Bounds on the charge gap of 2,6-naphthoquinodimethane in the Pariser–Parr–Pople model

The molecule is C₁₂H₁₀, with the SMILES C=C1C=CC2=CC(=C)C=CC2=C1. Its 12 carbons, numbered in that order, have one π orbital each, and the 13 bonds are 1–2–…–8, 9–10–11–12, 2–12, 5–11 and 7–9. The Hamiltonian is H = −Σ tᵢⱼhᵢⱼ + U Σ nᵢ↑nᵢ↓ + Σ Vᵢⱼ(nᵢ − 1)(nⱼ − 1), where hᵢⱼ = Σσ (c†ᵢσ cⱼσ + h.c.) hops along a bond. The hopping tᵢⱼ is 2.6 eV on 1–2, 3–4, 5–6, 7–8, 9–10 and 11–12, and 2.2 eV on the other bonds, with U = 11.13 eV. The geometry is idealized as flat, with bonds of 1.4 Å, regular rings and radial bonds from the rings. The last sum has each pair of atoms once. At r Å apart, Vᵢⱼ is the Mataga–Nishimoto form U/(1 + Ur/14.4) rounded to 0.01 eV, which at the shortest distances gives 5.35 eV at 1.40 Å, 3.87 eV at 2.425 Å and 3.52 eV at 2.80 Å.

E(N) is the lowest energy of this finite lattice model with N π electrons and any spin. We bound Δ = E(13) + E(11) − 2E(12), the model's ionization energy less its electron affinity.

Bounds are rounded outwards (lower ones down, upper ones up). Differences and percentages come from the printed numbers.

The Hückel levels are ±5.556, ±4.380, ±3.298, ±3.072, ±1.908 and ±0.657 eV, so 12 free electrons close a shell below a gap of 1.314 eV. Atom by atom, the frontier orbitals are (0.50, 0.13, −0.21, −0.16, 0.20, 0.35, −0.13, −0.50, 0.21, 0.16, −0.20, −0.35) at −0.657 eV and (0.50, −0.13, −0.21, 0.16, 0.20, −0.35, −0.13, 0.50, −0.21, 0.16, 0.20, −0.35) at 0.657 eV. The interaction alone is least for occupations such as 111111111110, 111111111111 and 211111111111, with 11, 12 and 13 electrons. The graph is bipartite, so particle–hole symmetry gives E(13) = E(11) + 11.13 eV.

energy | N = 11 | N = 12 | N = 13 | second difference
free electrons | −37.085 | −37.742 | −37.085 | 1.314
least interaction energy | 0 | 0 | 11.13 | 11.13
best determinant found (upper bounds) | −22.960 | −20.661 | −11.830 | 6.532
Lanczos vector (upper bounds) | −25.584 | −23.200 | −14.454 | 6.362

The Lanczos vectors have spins 1/2, 0 and 1/2. To prove Δ > 0, lower bounds on E(11) and E(13) must add up to more than 2×(−23.200) = −46.400 eV. For each N we minimize ⟨H⟩ over moments for which ⟨A†B⟩ is a positive semidefinite matrix and ⟨A†(Σnᵢ − N)⟩ = 0, averaging over the symmetry (1↔8, 2↔7, 3↔9, 4↔10, 5↔11, 6↔12), and verify the dual solution in interval arithmetic. For N = 11 and 13 every multiplet has a member with total Sᶻ = ½, so that is fixed too. Rung 0 draws A and B from 1, cᵢσ, nᵢ, nᵢ↑nᵢ↓, cᵢ↑cᵢ↓ and the spins Sᵢ, and each later rung adds a family, all together with adjoints, spin-rotated images and i ↔ j.

rung | added | most moments | seconds | E(11) ≥ | E(12) ≥ | E(13) ≥ | Δ ≥ | Δ ≤
0 | – | 468 | 0.8 | −38.143 | −37.742 | −27.013 | −18.756 | 35.446
1 | nᵢ↓cᵢ↑ on the 12 atoms | 672 | 1.3 | −29.751 | −26.902 | −18.621 | −1.972 | 13.766
2 | c†ᵢσ cⱼσ′ and cᵢσ cⱼσ′ on the 13 bonds | 1964 | 20 | −27.922 | −25.297 | −16.792 | 1.686 | 10.556
3 | Sᶻᵢcⱼ↑ + S⁻ᵢcⱼ↓ on the 13 bonds | 2736 | 34 | −27.105 | −24.322 | −15.975 | 3.320 | 8.606
4 | nᵢcⱼ↑ on the 13 bonds | 4024 | 84 | −26.822 | −24.086 | −15.692 | 3.886 | 8.134

Rung 2 is the first to prove Δ > 0. By the last, 12 electrons are favoured over both 11 and 13 for every chemical potential between −23.200 + 26.822 = 3.622 and −15.692 + 23.200 = 7.508 eV. From rung 2 on, the interaction provably widens the free gap of 1.314 eV. The last brackets on the three energies are 1.238, 0.886 and 1.238 eV wide, which makes that on Δ 4.248 eV wide, or 67% of the trial states' |Δ|.

Rung 3 gives these bounds when it is told less about the sector.

rung 3 with | E(11) ≥ | E(12) ≥ | E(13) ≥ | Δ ≥ | Δ ≤
no condition on Sᶻ | −27.242 | −24.322 | −16.112 | 3.046 | 8.606
only ⟨Σnᵢ⟩ = N | −27.242 | −24.322 | −16.112 | 3.046 | 8.606

These are some of the last rung's uncertified moments, with the symmetry-averaged trial states' in brackets.

moment | N = 11 | N = 12 | N = 13
⟨n₁⟩ | 0.858 (0.837) | 1.000 (1.000) | 1.143 (1.163)
⟨n₂⟩ | 0.937 (0.949) | 1.000 (1.000) | 1.063 (1.051)
⟨n₃⟩ | 0.931 (0.943) | 1.000 (1.000) | 1.069 (1.057)
⟨n₄⟩ | 0.937 (0.953) | 1.000 (1.000) | 1.063 (1.046)
⟨n₅⟩ | 0.941 (0.933) | 1.000 (1.000) | 1.058 (1.067)
⟨n₆⟩ | 0.896 (0.885) | 1.000 (1.000) | 1.104 (1.115)
Σ⟨nᵢ↑nᵢ↓⟩ | 1.374 (1.549) | 1.742 (1.809) | 2.374 (2.549)